The curvature of the energy in N for the spin-1/2 XXZ model on a square pyramid

The bonds ⟨ij⟩ are 1–2, 1–4, 1–5, 2–3, 2–5, 3–4, 3–5, 4–5. H = Σ J [Δ SᵢᶻSⱼᶻ − SᵢˣSⱼˣ − SᵢʸSⱼʸ], in the sector whose total Sᶻ is N below its maximum. With E(N) the lowest eigenvalue, is G = E(N + 1) + E(N − 1) − 2E(N) positive?
  (a) N = 2; J = 4 on 1–2, 1–4, 2–3, 3–4 and 8 elsewhere; Δ = 1/2
  (b) N = 2; J = 4 on 1–2, 1–4, 2–3, 3–4 and 8 elsewhere; Δ = 1

Bounds are rounded outwards (lower ones down, upper ones up). Percentages come from the rounded numbers as printed.

(a) Take N = 1. No off-diagonal element is positive, so by Perron–Frobenius some ground state is nonnegative and has every symmetry. Up to the site permutations (1 2 3 4) and (1 3), the amplitudes (with their weights) are ψ₁ on ↓↑↑↑↑ (4), ψ₂ on ↑↑↑↑↓ (1). The weight w counts the configurations that share an amplitude. H is symmetric for the squared norm Σ wψ², and ⟨H⟩ = Σ wψ(Hψ)/Σ wψ². On the amplitudes, H acts as
  (Hψ)₁ = −2ψ₁ − 4ψ₂
  (Hψ)₂ = −16ψ₁ − 2ψ₂
For any positive ψ, the lowest level is a weighted average of the entry-by-entry ratios Hψ/ψ, as the overlap of ψ with that nonnegative ground state shows. So the least ratio is a lower bound (Barta), while ⟨H⟩ is an upper bound. ψ = (1, 2) gives Hψ = (−10, −20), and the ratios are all equal, so E(1) = −10.

Take N = 2. The amplitudes (with their weights) are ψ₁ on ↓↓↑↑↑ (4), ψ₂ on ↓↑↓↑↑ (2), ψ₃ on ↓↑↑↑↓ (4). Now
  (Hψ)₁ = −4ψ₂ − 8ψ₃
  (Hψ)₂ = −8ψ₁ − 2ψ₂ − 8ψ₃
  (Hψ)₃ = −8ψ₁ − 4ψ₂ − 6ψ₃
ψ = (3, 4, 4) gives Hψ = (−48, −64, −64), and the ratios are all equal, so E(2) = −16.

Take N = 3. The amplitudes (with their weights) are ψ₁ on ↓↓↓↑↑ (4), ψ₂ on ↓↓↑↑↓ (4), ψ₃ on ↓↑↓↑↓ (2). Now
  (Hψ)₁ = −6ψ₁ − 8ψ₂ − 4ψ₃
  (Hψ)₂ = −8ψ₁ − 4ψ₃
  (Hψ)₃ = −8ψ₁ − 8ψ₂ − 2ψ₃
ψ = (4, 3, 4) gives Hψ = (−64, −48, −64), and the ratios are all equal, so E(3) = −16.

Hence G ≥ −16 − 10 − 2·(−16) = 6 and G ≤ −16 − 10 − 2·(−16) = 6. So G > 0, and at any chemical potential μ strictly between −6 and 0, E − μN is lower at N = 2 than at 1 or 3.

(b) Take N = 1. Up to the site permutations (1 2 3 4) and (1 3), the amplitudes (with their weights) are ψ₁ on ↓↑↑↑↑ (4), ψ₂ on ↑↑↑↑↓ (1). Now
  (Hψ)₁ = −4ψ₂
  (Hψ)₂ = −16ψ₁ − 4ψ₂
ψ = (9, 23) gives Hψ = (−92, −236), with ratios of about −10.22, −10.26. The least gives E(1) ≥ −236/23 ≥ −10.2609, and ⟨H⟩ = (−3312 − 5428)/(324 + 529) = −8740/853 ≤ −10.2461.

Take N = 2. The amplitudes (with their weights) are ψ₁ on ↓↓↑↑↑ (4), ψ₂ on ↓↑↓↑↑ (2), ψ₃ on ↓↑↑↑↓ (4). Now
  (Hψ)₁ = −4ψ₂ − 8ψ₃
  (Hψ)₂ = −8ψ₁ − 4ψ₂ − 8ψ₃
  (Hψ)₃ = −8ψ₁ − 4ψ₂ − 8ψ₃
ψ = (11, 16, 16) gives Hψ = (−192, −280, −280), with ratios of about −17.45, −17.5, −17.5. The least gives E(2) ≥ −35/2 = −17.5, and ⟨H⟩ = (−8448 − 8960 − 17920)/(484 + 512 + 1024) = −8832/505 ≤ −17.4891.

Take N = 3. The amplitudes (with their weights) are ψ₁ on ↓↓↓↑↑ (4), ψ₂ on ↓↓↑↑↓ (4), ψ₃ on ↓↑↓↑↓ (2). Now
  (Hψ)₁ = −8ψ₁ − 8ψ₂ − 4ψ₃
  (Hψ)₂ = −8ψ₁ − 4ψ₃
  (Hψ)₃ = −8ψ₁ − 8ψ₂ − 4ψ₃
ψ = (16, 11, 16) gives Hψ = (−280, −192, −280), with ratios of about −17.5, −17.45, −17.5. The least gives E(3) ≥ −35/2 = −17.5, and ⟨H⟩ = (−17920 − 8448 − 8960)/(1024 + 484 + 512) = −8832/505 ≤ −17.4891.

Hence G ≥ −17.5 − 10.2609 − 2·(−17.4891) = 7.2173 and G ≤ −17.4891 − 10.2461 − 2·(−17.5) = 7.2648, a range of 0.66% of the uncertified numerical value 7.243. So G > 0, and at any chemical potential μ strictly between −7.2282 and −0.0109, E − μN is lower at N = 2 than at 1 or 3.